Spectral gap of a quantum graph with seven vertices and twelve wires

The wires are AF, EG, FG of length 1; AB, AD, BG, CG, DF of length 2; BE, DE of length 3; BC, CF of length 4. The Hamiltonian is −d²/dx², with ψ continuous and outgoing slopes that add up to zero at each vertex, so λ₁ = 0. Bound the gap λ₂. How far does it rise when two vertices are merged?

Bounds are rounded outwards (lower ones down, upper ones up). Percentages and ratios come from the printed bounds.

No single cut disconnects the graph, so rearrangement compares it with a ring of the same length 27: λ₂ ≥ 4π²/729 ≥ 0.0541.

From above, take ψ linear on each wire, with A = −5, B = 2, C = 12, D = −10, E = −3, F = −3, G = 1.

wire | ℓ | ∫ψ′² | ∫ψ | ∫ψ²
AB | 2 | 49/2 | −3 | 38/3
AD | 2 | 25/2 | −15 | 350/3
AF | 1 | 4 | −4 | 49/3
BC | 4 | 25 | 28 | 688/3
BE | 3 | 25/3 | −3/2 | 7
BG | 2 | 1/2 | 3 | 14/3
CF | 4 | 225/4 | 18 | 156
CG | 2 | 121/2 | 13 | 314/3
DE | 3 | 49/3 | −39/2 | 139
DF | 2 | 49/2 | −13 | 278/3
EG | 1 | 16 | −1 | 7/3
FG | 1 | 16 | −1 | 7/3
all | 27 | 3173/12 | 4 | 2651/3

With its mean removed, λ₂ ≤ (3173/12)/(2651/3 − 4²/27) = 28557/95372 ≤ 0.2995.

On all such functions, ∫ψ′² − 0.27∫ψ² has the diagonal (1.55, 0.5933, 0.1, 0.7033, 1.037, 2.03, 2.46) and the off-diagonals −1.045 for ℓ = 1, −0.59 for ℓ = 2, −0.4683 for ℓ = 3 and −0.43 for ℓ = 4. Of its pivots 1.55, 0.369, −0.401, 0.513, 0.877, 2.02, 3.62, one is negative, so these functions' gap exceeds 0.27. The rest of a general ψ vanishes at the vertices, adds its energy without a cross term, and costs at least π²/16. By Cauchy–Schwarz, 1/λ₂ ≤ 1/0.27 + 16/π², so λ₂ ≥ 0.1877. Dividing the wires into equal elements, the same two arguments give:

length | nodes | lower | upper | width/upper | time
1 | 22 | 0.2416 | 0.2477 | 2.5% | 2 ms
1/2 | 49 | 0.2424 | 0.2440 | 0.66% | 3 ms
1/4 | 103 | 0.24267 | 0.24305 | 0.16% | 8 ms
1/8 | 211 | 0.242721 | 0.242815 | 0.039% | 30 ms

On a wire of length ℓ, a solution of energy k² is fixed by its end values, which allows an exact count. The number of levels below k² is Σ⌊kℓ/π⌋ plus the number of negative Gaussian pivots of the vertex matrix with diagonal Σ cot kℓ and off-diagonals −1/sin kℓ.

Here every kℓ is below π, so only the pivots count.

k | pivots, A to G | count
0.49268 | 3.19, 0.545, −2.35, 0.938, 0.687, 0.022, 0.460 | 1
0.49269 | 3.19, 0.545, −2.35, 0.938, 0.687, 0.019, −0.629 | 2

The count alone gives 0.2427335 ≤ λ₂ ≤ 0.2427435, and its lower bound is 4.5 times the first one.

Merging is one constraint, so the new gap lies between λ₂ and λ₃. The same count gives λ₃ ≤ 0.3375, and is repeated for seven of the 21 pairs, starting where the trial ψ differs most.

merged | trial ψ at its vertices | new λ₂ ≥ | new λ₂ ≤ | change of midpoint
C with D | 12, −10 | 0.33714 | 0.33715 | +39%
C with F | 12, −3 | 0.33469 | 0.33470 | +38%
D with G | −10, 1 | 0.28285 | 0.28286 | +17%
D with E | −10, −3 | 0.25210 | 0.25211 | +3.9%
A with D | −5, −10 | 0.25629 | 0.25630 | +5.6%
E with G | −3, 1 | 0.25828 | 0.25829 | +6.4%
A with F | −5, −3 | 0.24788 | 0.24789 | +2.1%

Among these, the largest rise is 39%, for C with D.